The Lipkin–Meshkov–Glick model with 30 fermions: bounds from sums of squares

30 fermions occupy two 30-fold levels a distance 12 apart, in the multiplet of largest quasi-spin. They have the pair-scattering term −(S₊² + S₋²)/2 and an exchange term 0.5 (S_x² + S_y²). On the 31 states of S = 15, with [S_x, S_y] = iS_z,
H = −0.5 S_x² + 1.5 S_y² + 12 S_z.
Bound the lowest eigenvalue E.

Bounds are rounded outwards (lower ones down, upper ones up). Gaps and percentages come from the printed numbers, unless stated otherwise.

A coherent state along the unit vector n has ⟨S_x²⟩ = 217.5 n_x² + 7.5, so ⟨H⟩ = −108.75 n_x² + 326.25 n_y² + 180 n_z + 7.5. At n = (0.56, 0, −√0.6864), E ≤ −175.7. At the unrounded minimum the curvatures of ⟨H⟩/S are 4.569 and 58.00, so harmonic fluctuations would lower its −175.73 by (√58.00 − √4.569)²/4, to −183.23 (uncertified). With m the projection on the unrounded best n, the states m = 14 and 13 lie 31.3 and 61.1 above m = 15, and |⟨15|H|13⟩| ≈ 19.2. Mixing m ≥ 13 gives E ≤ −181.27, m ≥ 11 gives E ≤ −182.88, m ≥ 7 gives E ≤ −184.15 and m ≥ −1 gives E ≤ −185.70.

Berezin–Lieb. H is an integral over coherent-state projectors, which resolve the identity, of a function found by S_x → 16 n_x and S_x² → 16·16.5 n_x² − 8. So E is at least that function's minimum on the sphere. The function is −132 n_x² + 396 n_y² + 192 n_z − 8. Adding 132 (n² − 1) and completing squares, E ≥ −8 − 132 − 96²/132 ≥ −209.9.

Real squares. Adding 0.5 times the Casimir S_x² + S_y² + S_z² = 240 gives H + 120 = 2 S_y² + 0.5 S_z² + 12 S_z. Completing each square, E ≥ −120 − 6²/0.5 ≥ −192.0. Equality would need the sharp values S_y = 0 and S_z = −12, against ΔS_x ΔS_y ≥ |⟨S_z⟩|/2 = 6.

Complex squares are positive too, and bring in the commutators:
A = 0.01 S_x − 0.13 iS_y, A†A = 0.0001 S_x² + 0.0169 S_y² + 0.0013 S_z,
B = 0.51 S_z + 5.935, B†B = 0.2601 S_z² + 6.0537 S_z + 35.224225.
With 0.51 times the Casimir,
H + 122.4 = 0.01 S_x² + 2.01 S_y² + 0.51 S_z² + 12 S_z = A†A/0.01 + B†B/0.51 + r S_y² − 5.935²/0.51,
where r = 2.01 − 0.13²/0.01 ≈ 0.32 > 0. So E ≥ −122.4 − 5.935²/0.51 ≥ −191.47.

Diagonalization gives E ≤ −186.3340, which is about 10.6 below the best coherent state's −175.73. Gaps are shares of that 10.6. The ground state's unrounded moments give ⟨A†A/0.01⟩ ≈ 0.62, ⟨B†B/0.51⟩ ≈ 4.2 and ⟨r S_y²⟩ ≈ 0.34. The harmonic estimate is too high by 29%. The best sums of squares of polynomials of degree d in the spin give these bounds, beside the (uncertified) moments of their dual solutions. Each row has its own certificate, which isn't printed, so d = 1 can beat the rounded squares above.
d | operators | E ≥ | gap | ⟨S_x²⟩ | ⟨S_y²⟩ | ⟨S_z²⟩ | ⟨S_z⟩ | time
1 | 4 | −191.2896 | 47% | 102.08 | 0.34 | 137.58 | −11.73 | 30 ms
2 | 9 | −186.3995 | 0.62% | 56.83 | 1.07 | 182.10 | −13.30 | 80 ms
3 | 16 | −186.3343 | 0.0028% | 55.21 | 1.07 | 183.72 | −13.36 | 0.2 s
exact | – | −186.3341 | – | 55.20 | 1.07 | 183.73 | −13.36 | –

For other spins, with the linear terms multiplied by S/15, the energy, that scale and each method's gap are below. The row S = 15 uses the figures above, and the others unrounded ones.
S | E ≤ | scale | Berezin–Lieb | real squares | d = 1 | d = 2
7/2 | −10.2 | 2.21 | 305% | 68% | 51% | 0.16%
15/2 | −47.0 | 5.28 | 236% | 53% | 42% | 0.20%
15 | −186.3 | 10.6 | 222% | 53% | 47% | 0.62%
30 | −739.3 | 19.0 | 252% | 72% | 68% | 3.1%
60 | −2948.6 | 32.0 | 314% | 104% | 102% | 9.2%